Temple and Schur bounds for Fe₄ as a sulfide-bridged cubane

All 4 sites are Fe²⁺ (s = 2). H = Σ J Sᵢ·Sⱼ over 6 bonds (model values, cm⁻¹):
J = 150 on 1–2, 1–4
J = 120 on 2–4
J = 55 on 3–4
J = 50 on 2–3
J = 45 on 1–3
Bound E(S), the lowest energy of total spin S, and find the ground state's spin.

Bounds are rounded outwards (lower ones down, upper ones up), and the squared elements w and the terms of Schur's sum are rounded up. Errors and differences come from the printed numbers.

With S(…) summing spins, H is H₀ = 120 S₂·S₄ + 150 S₁·S(2,4) + 50 S(1,2,4)·S₃ plus V = −5 S₁·S₃ + 5 S₃·S₄. If S(2,4) and S(1,2,4) have spins a and b, H₀ has Kambe's levels ε = −15 a(a+1) + 50 b(b+1) + 25 S(S+1) − 1320. Piece by piece,
  −5 S₁·S₃ ≥ −5×2×2 = −20
  5 S₃·S₄ ≥ −5×2×(2 + 1) = −30
So V ≥ −20 − 30 = −50.

By Weyl, a sector's nth level is at least its nth ε − 50; ρ is this bound for n = 2. Its first Kambe state has ⟨H⟩ = η ≥ E, where each bond of V adds J × projection factors × the dot product of the groups it joins. V's squared elements w to other states follow from 6j symbols, and only nonzero ones are listed. Temple gives E ≥ η − Σw/(ρ − η) if η < ρ. The Schur complement gives E ≥ L if L < ρ and Σ w/(ε − 50 − L) ≤ η − L.

S = 1, 12 multiplets: (a, b) = (3, 1) at ε = −1350, (4, 2) at −1270, (2, 1) at −1260, (1, 1) at −1200, …
  η = −1350 − 5×(−1)×(−3) + 5×(−3) = −1380, and ρ = −1320.
  To (4, 2) at −1270: w = 5²×81/70 < 28.93
  To (2, 1) at −1260: w = 5²×18/5 = 90
  To (3, 2) at −1150: w = (−2×5 − 5)²×9/10 = 202.5
  To (2, 2) at −1060: w = 5²×18/175 < 2.572
  Temple: E ≥ −1380 − 324.002/60 ≥ −1385.41.
  Schur: L = −1382.82 works, as 28.93/62.82 + 90/72.82 + 202.5/182.82 + 2.572/272.82 ≤ 0.461 + 1.236 + 1.108 + 0.01 = 2.815 ≤ 2.82.

S = 0, 5 multiplets: (a, b) = (4, 2) at ε = −1320, (3, 2) at −1200, (2, 2) at −1110, (1, 2) at −1050, …
  η = −1320 − 5×(−2/3)×(−6) + 5×(5/6)×(−6) = −1365, and ρ = −1250.
  To (3, 2) at −1200: w = 5²×9/7 < 32.15
  Temple: E ≥ −1365 − 32.15/115 ≥ −1365.28.
  Schur: L = −1365.28 works, as 32.15/115.28 ≤ 0.279 ≤ 0.28.

Diagonalization certifies −1381.96645 ≤ E(1) ≤ −1381.96644. Errors from that upper end, relative to η − E ≈ −1380 + 1381.96644 = 1.96644, with Schur and Ritz keeping the lowest Kambe states exactly:
  Weyl: ≥ −1400 (917%)
  Temple: ≥ −1385.41 (175%)
  1 state: ≥ −1382.82 (43%), ≤ −1380 (100%)
  2 states: ≥ −1382.70 (37%), ≤ −1380.39 (80%)
  3 states: ≥ −1382.14 (8.8%), ≤ −1381.11 (44%)
  5 states: ≥ −1381.9727 (0.32%), ≤ −1381.934 (1.6%)
  9 states: ≥ −1381.96652 (<0.01%), ≤ −1381.96568 (0.039%)
Second-order perturbation theory, −1380 − 28.93/80 − 90/90 − 202.5/200 − 2.572/290 ≈ −1382.38, is too low by 21% of η − E.

For other spins Weyl gives E(2) ≥ −1310 from (2, 0), E(3) ≥ −1150 from (3, 1), E(4) ≥ −870 from (4, 2), and no less for the rest. So S = 1 is lowest, by between −1365.28 + 1381.96644 = 16.68644 and −1365 + 1381.96645 = 16.96645 cm⁻¹.